Closed-walk bounds for the Γ-matrix Kitaev model on a four-coordinated tetragonal net, K = (1, 1)

Spins 3/2, each with five anticommuting Hermitian matrices Γ that square to 1, sit on an infinite four-coordinated tetragonal net. Its 3D cell has eight sites (A1 to A8), and A5(0,−2,−1) is A5 shifted by (0,−2,−1) cells. Each cell's 16 bonds form two symmetry classes:
class 1, K₁ = 1: A1–A2, A1–A5(0,−2,−1), A2–A8(1,−1,1), A3–A4, A3–A6(−1,−1,−1), A4–A7(0,0,1), A5–A8, A6–A7 (making chains)
class 2, K₂ = 1: A1–A3, A1–A3(0,−1,0), A2–A6, A2–A6(1,0,0), A4–A5, A4–A5(−1,0,0), A7–A8(−1,0,0), A7–A8(−1,−1,0) (making chains)
A site uses a different Γ for each of its bonds in H = Σ K ΓᵢΓⱼ. Bound the ground-state energy per site, e, without assuming a flux sector.

Bounds are rounded outwards (lower ones down, upper ones up). Gaps come from the printed bounds.

Kitaev's mapping turns H into free Majorana fermions with conserved bond signs uᵢⱼ = −uⱼᵢ = ±1. For the best signs, e = −⟨|ε|⟩/2, averaged over the eigenvalues ε of Mᵢⱼ = iKuᵢⱼ. Row sums show |ε| ≤ 4. The moments μₙ = ⟨εⁿ⟩ count closed walks, and odd loops cancel against their reverses. Let w₁, w₂, w₃ be the mean product of iu around these loops, from −1 (π flux) to 1:
w₁: A2–A6–A7–A4(0,0,−1)–A5(0,0,−1)–A4(1,0,−1)–A7(1,0,0)–A6(1,0,0), eight octagons a cell
w₂: A1–A2–A6(1,0,0)–A7(1,0,0)–A8–A5–A4–A3, four octagons a cell
w₃: A1–A2–A6–A7–A8(−1,0,0)–A5(−1,0,0)–A4–A3, four octagons a cell
With ΣK² = 4 at A1,
  μ₂ = 4
  μ₄ = 28
  μ₆ = 232
  μ₈ = 2092 + 16w₁ + 8w₂ + 8w₃
  μ₁₀ = 19864 + 480w₁ + 240w₂ + 240w₃ + 200v
where −1 ≤ v ≤ 1 averages the 80 further loops a cell that 10 steps can trace.

Cauchy–Schwarz gives e ≥ −√μ₂/2 ≥ −1.0000. An even polynomial that touches t = |ε| from above at 1 and 3 uses more:
  171 + 235t² − 23t⁴ + t⁶ − 384t = (t − 1)²(t − 3)²(19 + 8t + t²) ≥ 0.
Averaging gives 384⟨|ε|⟩ ≤ 699 for any flux. So e ≥ −233/256 > −0.9102.

For a trial sector, take u = 1 along each bond as listed, but −1 on A2–A8(1,−1,1), A4–A7(0,0,1), A5–A8, A4(0,0,1)–A7(0,0,2), A1(0,0,1)–A3(0,−1,1), A2(0,0,1)–A6(0,0,1), A4(0,0,1)–A5(−1,0,1) and A7(0,0,1)–A8(−1,0,1), repeated by (1,1,2), (1,0,0) and (0,1,0). Then w₁ = −1, w₂ = −1 and w₃ = −1, and this sector has μ₄ = 28 and μ₆ = 232. Hölder's inequality gives e ≤ −√(μ₂³/μ₄)/2 ≤ −0.7559, and polynomials under |ε| of degree 8, 12 and 32 give −0.8388, −0.8633 and −0.8827. An uncertified band sum is −0.8846.

Any even polynomial above |ε| on [0, 4] bounds e from below once every loop is given its worst flux. A linear program picks one of each degree, and Sturm's theorem checks it. An entry keeps the bound of an earlier polynomial, of the same or a lower degree, where that is higher. The last two columns describe the uncertified optimum, and like the gap they use the loop relations.
degree | loop types | e ≥ | with loop relations | relative gap to −0.8827 | touches at t | w₁, w₂, w₃
2 | 0 | −1.0000 | −1.0000 | 13% | 2.0 | –
4 | 0 | −0.9533 | −0.9533 | 8.0% | 1.7, 4.0 | –
6 | 0 | −0.9071 | −0.9071 | 2.8% | 1.2, 2.9 | –
8 | 3 | −0.9024 | −0.9024 | 2.2% | 1.1, 2.8, 4.0 | −1, −1, −1
10 | 11 | −0.8970 | −0.8923 | 1.1% | 0.9, 2.3, 3.1 | −0.14, −1, −1
12 | 35 | −0.8968 | −0.8908 | 0.92% | 0.8, 2.2, 3.1, 4.0 | −0.47, −0.73, −0.73
14 | 203 | −0.8968 | −0.8894 | 0.76% | 0.8, 2.0, 2.9, 3.3 | −0.41, −0.47, −0.47
The 3104 loop relations at degree 14 are among the linear inequalities that follow when two loops' signs fix that of a third.

The best lower bound is the table's entry for degree 14 with loop relations, from a separate polynomial that isn't printed. So −0.8894 ≤ e ≤ −0.8827. The 0.0067 between the bounds is too wide for this energy argument to fix the sign of w₁, w₂ or w₃.